Testing six moments of three qubits

X, Y, Z are Pauli matrices. Does any state have these means?
  (a) ⟨X₃⟩ = 0.7, ⟨Z₂⟩ = −0.7, ⟨X₁X₂⟩ = −0.6, ⟨Z₂X₃⟩ = −0.6, ⟨X₁X₂X₃⟩ = −0.8, ⟨Z₁X₂X₃⟩ = 0
  (b) ⟨X₃⟩ = −0.7, ⟨Z₂⟩ = −0.6, ⟨X₁X₂⟩ = 0, ⟨Z₂X₃⟩ = 0.2, ⟨X₁X₂X₃⟩ = −0.7, ⟨Z₁X₂X₃⟩ = 0.2
  (c) ⟨X₃⟩ = −0.9, ⟨Z₂⟩ = −0.7, ⟨X₁X₂⟩ = 0.4, ⟨Z₂X₃⟩ = 0.4, ⟨X₁X₂X₃⟩ = 0.1, ⟨Z₁X₂X₃⟩ = −0.2
  (d) ⟨X₃⟩ = 0.2, ⟨Z₂⟩ = 0.8, ⟨X₁X₂⟩ = −0.3, ⟨Z₂X₃⟩ = 0.5, ⟨X₁X₂X₃⟩ = −0.6, ⟨Z₁X₂X₃⟩ = −0.2

(a) For A = x₁ + x₂·X₁X₂ + x₃·Z₂ + x₄·X₃ + x₅·iY₁X₃ with real x, every state has ⟨A†A⟩ = xᵀMx ≥ 0. Here Mᵢⱼ is the real part of ⟨Oᵢ†Oⱼ⟩, for the operators O in A:
  M₁₁ = 1; M₁₂ = ⟨X₁X₂⟩; M₁₃ = ⟨Z₂⟩; M₁₄ = ⟨X₃⟩; M₁₅ = 0
  M₂₂ = 1; M₂₃ = 0; M₂₄ = ⟨X₁X₂X₃⟩; M₂₅ = −⟨Z₁X₂X₃⟩
  M₃₃ = 1; M₃₄ = ⟨Z₂X₃⟩; M₃₅ = 0
  M₄₄ = 1; M₄₅ = 0
  M₅₅ = 1
With the given numbers, M = [[1, −0.6, −0.7, 0.7, 0], [−0.6, 1, 0, −0.8, 0], [−0.7, 0, 1, −0.6, 0], [0.7, −0.8, −0.6, 1, 0], [0, 0, 0, 0, 1]]. No principal 2 × 2 minor is negative. Completing squares,
  10xᵀMx = 10x₅² + (2/5)(−3x₁ + 5x₂ − 4x₄)² + (1/10)(−7x₁ + 10x₃ − 6x₄)² + (1/6)(3x₁ − 4x₄)² − (8/3)x₄².

The squared forms are independent, so a negative coefficient makes xᵀMx negative for some x, and no state has these means. For example, A = 1 + 2X₁X₂ + 2Z₂ + 2X₃ demands 13 + 4⟨X₁X₂⟩ + 4⟨Z₂⟩ + 4⟨X₃⟩ + 8⟨X₁X₂X₃⟩ + 8⟨Z₂X₃⟩ ≥ 0, but 13 + 4·(−0.6) + 4·(−0.7) + 4·0.7 + 8·(−0.8) + 8·(−0.6) = −0.6.

(b) With the given numbers, M = [[1, 0, −0.6, −0.7, 0], [0, 1, 0, −0.7, −0.2], [−0.6, 0, 1, 0.2, 0], [−0.7, −0.7, 0.2, 1, 0], [0, −0.2, 0, 0, 1]]. Completing squares,
  10xᵀMx = (2/5)(−x₂ + 5x₅)² + (1/240)(48x₂ − 35x₄)² + (2/5)(−3x₁ + 5x₃ + x₄)² + (1/160)(32x₁ − 29x₄)² − (73/96)x₄².

No state has these means: A = 3 + 2X₁X₂ + Z₂ + 3X₃ demands 23 + 12⟨X₁X₂⟩ + 6⟨Z₂⟩ + 18⟨X₃⟩ + 12⟨X₁X₂X₃⟩ + 6⟨Z₂X₃⟩ ≥ 0, but 23 + 6·(−0.6) + 18·(−0.7) + 12·(−0.7) + 6·0.2 = −0.4.

(c) With the given numbers, M = [[1, 0.4, −0.7, −0.9, 0], [0.4, 1, 0, 0.1, 0.2], [−0.7, 0, 1, 0.4, 0], [−0.9, 0.1, 0.4, 1, 0], [0, 0.2, 0, 0, 1]]. Completing squares,
  10xᵀMx = (2/5)(x₂ + 5x₅)² + (1/10)(−7x₁ + 10x₃ + 4x₄)² + (1/210)(−31x₁ + 5x₂ + 42x₄)² + (1/924)(22x₁ + 199x₂)² − (7343/220)x₂².

No state has these means: A = 2 − X₁X₂ + Z₂ + X₃ demands 7 − 4⟨X₁X₂⟩ + 4⟨Z₂⟩ + 4⟨X₃⟩ − 2⟨X₁X₂X₃⟩ + 2⟨Z₂X₃⟩ ≥ 0, but 7 − 4·0.4 + 4·(−0.7) + 4·(−0.9) − 2·0.1 + 2·0.4 = −0.4.

(d) With the given numbers, M = [[1, −0.3, 0.8, 0.2, 0], [−0.3, 1, 0, −0.6, 0.2], [0.8, 0, 1, 0.5, 0], [0.2, −0.6, 0.5, 1, 0], [0, 0.2, 0, 0, 1]]. Completing squares,
  10xᵀMx = (2/5)(x₂ + 5x₅)² + (1/10)(8x₁ + 10x₃ + 5x₄)² + (1/30)(−4x₁ − 12x₂ + 15x₄)² + (23/30)(2x₁ − 3x₂)² − (21/10)x₂².

No state has these means: A = 3 + 2X₁X₂ − 3Z₂ + 2X₃ demands 26 + 12⟨X₁X₂⟩ − 18⟨Z₂⟩ + 12⟨X₃⟩ + 8⟨X₁X₂X₃⟩ − 12⟨Z₂X₃⟩ ≥ 0, but 26 + 12·(−0.3) − 18·0.8 + 12·0.2 + 8·(−0.6) − 12·0.5 = −0.4.